Exact dimer ground states of the spin-(½, ½, 2) bond-alternating diamond chain

Each cell n ∈ ℤ has spins aₙ, bₙ and cₙ of lengths ½, ½ and 2 (ħ = 1), in that order. With Tₙ = aₙ + bₙ,

H = D + λV, D = Σₙ 0.5 Tₙ², V = Σₙ [cₙ·Tₙ₊₁ + 2 cₙ·Tₙ].

Singlets on these dimers have energy 0. Bracket the range −λ₋ ≤ λ ≤ λ₊ in which no state is lower.

Bounds are rounded outwards (lower ones down, upper ones up), but values after ≈ are rounded to the nearest. Percentages come from the printed bounds.

If C is a spin, or a sum of spins, outside a dimer of total spin T, and has length at most ℓ, then −r T²/2 ≤ C·T ≤ ℓ T²/2, with r = 1 for ℓ = ½ and ℓ + 1 otherwise, the triplet being the worst case. H ≥ 0 as long as each dimer's term in D pays for its terms in λV.

For λ > 0, the terms of V, grouped by dimer, obey (cₙ₋₁ + cₙ)·Tₙ + cₙ·Tₙ ≥ −(5 + 3) Tₙ²/2, so λ₊ ≥ 1/8. H is also the sum of the translates of

0.5 T₂² + λ[c₁·T₂ + 2 c₂·T₂],

which on c₁…c₂ first turns negative at |λ| = 0.3333 for total spin 0, 0.1954 for 1, 0.1573 for 2 and 0.1305 for 3 (and no sooner for any other), so λ₊ ≥ 0.13.

Any state with ⟨λV⟩ < 0 wins once |λ| > ⟨D⟩/|⟨V⟩|. Trial states that gained little or nothing are left out. As a product state that repeats every two cells, couple a₁ with b₁ to a singlet, so that ⟨a₁·b₁⟩ = −3/4; couple c₁ with a₂ to total spin 3/2, pointing up, so that ⟨c₁·a₂⟩ = −3/2, ⟨cᶻ₁⟩ = 9/5 and ⟨aᶻ₂⟩ = −3/10; likewise c₂ with b₂, pointing up. Per cell this has ⟨D⟩ = 21/50 and ⟨V⟩ = −153/50, so λ₊ ≤ 7/51 ≈ 0.1373. The best state of a finite run, with singlets and unpolarized lone spins elsewhere, gives λ₊ ≤ 0.1306 on c₁…c₂ (total spin 3). Sharing each term among its copies in a cluster, equally or optimally, gives these lower bounds on λ₊:

best cluster tried of each length | equal shares | optimized | short of 0.1306 by | time
c₁…c₂ | 0.1305 | 0.1305 | 0.077% | 0.01 s

So 0.1305 ≤ λ₊ ≤ 0.1306. The lower bound comes from the row c₁…c₂, and the upper from the finite run c₁…c₂, by separate certificates that are not printed.

For λ < 0, the terms of −V, grouped by dimer, obey −(cₙ₋₁ + cₙ)·Tₙ − cₙ·Tₙ ≥ −(4 + 2) Tₙ²/2, so λ₋ ≥ 1/6.

As a product state that repeats every cell, point a₁, b₁, c₁ up. Per cell this has ⟨D⟩ = 1 and ⟨V⟩ = 6, so λ₋ ≤ 1/6 ≈ 0.1667. So λ₋ = 1/6 exactly.